Frustrating spins 1 on a centred wheel with 6 spokes

All 7 sites have spin s = 1. H = Σ J Sᵢ·Sⱼ over 12 bonds:
J = 1 on 1–7, 2–7, 3–7, 4–7, 5–7, 6–7
J = −1 on 1–2, 3–4, 5–6
J = x on 1–6, 2–3, 4–5
As x rises from 0, bound the first point x* at which the ground state's total spin changes.

Bounds are rounded outwards (lower ones down, upper ones up), and the intercepts and slopes of the states' lines are rounded up. Percentages come from the printed bounds.

Write H = A + xB. For x ≤ 0, Lieb–Mattis applies to the sublattices {1…6} and {7}, of spins 6×1 = 6 and 1, so S = 5. Let E be the lowest energy with S = 5, and F that of the other 7 sectors. Certified diagonalization (<0.1 s) gives, at x = 0:
S | multiplets | energy ≥ | slope ⟨B⟩ ≤
1 | 91 | −6.001 | −1.500
2 | 105 | −7.001 | −0.750
3 | 84 | −8.001 | 0.250
4 | 49 | −9.001 | 1.500
5 | 21 | −10.001 | 3.001
6 | 6 | −4.001 | 3.001
7 | 1 | 2.999 | 3.001
The one sector left out has energy ≥ −5.001.

Split B into solvable pieces:
  S₁·S₆ ≥ −1×(1 + 1) = −2; likewise S₂·S₃ and S₄·S₅
So B ≥ −3×2 = −6. By Weyl, F ≥ −9.001 − 6x while E's state at x = 0 gives E ≤ −9.999 + 3.001x, so x* ≥ 0.998/9.001 ≥ 0.110.

E and F are concave, so they lie above their chords and below their states' lines ⟨A⟩ + x⟨B⟩. The spin holds while one of E's lines is under F's chords, and has changed once one of F's lines is under E's chords. A coarse scan first finds the spin changed at x = 1, so start there.
x = 1: E ≥ −7.001 with line −9.999 + 3.001x, and F ≥ −8.839 (S = 2) with line −6.37 − 2.468x.
  −9.999 + 3.001x minus F's chord is −0.998 at 0 and 1.841 at 1, so x* ≥ 1×0.998/2.839 ≥ 0.35.
  −6.37 − 2.468x minus E's chord is 3.631 at 0 and −1.837 at 1, so x* ≤ 1×3.631/5.468 ≤ 0.67.
x = 0.5: E ≥ −8.501 with line −9.999 + 3.001x, and F ≥ −8.323 (S = 4) with line −8.944 + 1.245x.
  [0, 0.5] is safe: at worst, at 0.5, −8.498 < −8.323.
  −9.999 + 3.001x minus F's chord is −0.1755 at 0.5 and 1.841 at 1, so x* ≥ 0.5 + 0.5×0.1755/2.0165 ≥ 0.543.
  −8.944 + 1.245x minus E's chord is 0.1795 at 0.5 and −0.698 at 1, so x* ≤ 0.5 + 0.5×0.1795/0.8775 ≤ 0.603.
x = 0.63: E ≥ −8.111 with line −9.999 + 3.001x, and F ≥ −8.164 (S = 4) with line −8.923 + 1.207x.
  −9.999 + 3.001x minus F's chord is −0.1755 at 0.5 and 0.05563 at 0.63, so x* ≥ 0.5 + 0.13×0.1755/0.23113 ≥ 0.5987.
  −8.923 + 1.207x minus E's chord is 0.1815 at 0.5 and −0.05159 at 0.63, so x* ≤ 0.5 + 0.13×0.1815/0.23309 ≤ 0.6013.
x = 0.6: E ≥ −8.2001 with line −9.9999 + 3.0001x, and F ≥ −8.2001 (S = 4) with line −8.9285 + 1.2143x.
  −9.9999 + 3.0001x minus F's chord is −0.17685 at 0.5 and 0.00026 at 0.6, so x* ≥ 0.5 + 0.1×0.17685/0.17711 ≥ 0.5998.
  −8.9285 + 1.2143x minus E's chord is 0.00018 at 0.6 and −0.052491 at 0.63, so x* ≤ 0.6 + 0.03×0.00018/0.052671 ≤ 0.6002.

So 0.5998 ≤ x* ≤ 0.6002. The width is 0.067% of the lower end, and Weyl's bound reached 18% of that end. To first order in x, S = 4 would cross at (−9.001 + 10.001)/(3.001 − 1.5) ≈ 0.666. Classical spins start to cant near 0.600. Further diagonalization finds a ground state with S = 4 at x = 0.602; S = 2 at x = 1; S = 0 at x = 1.5 and 2; S = 1 at x = 3, 5 and 10.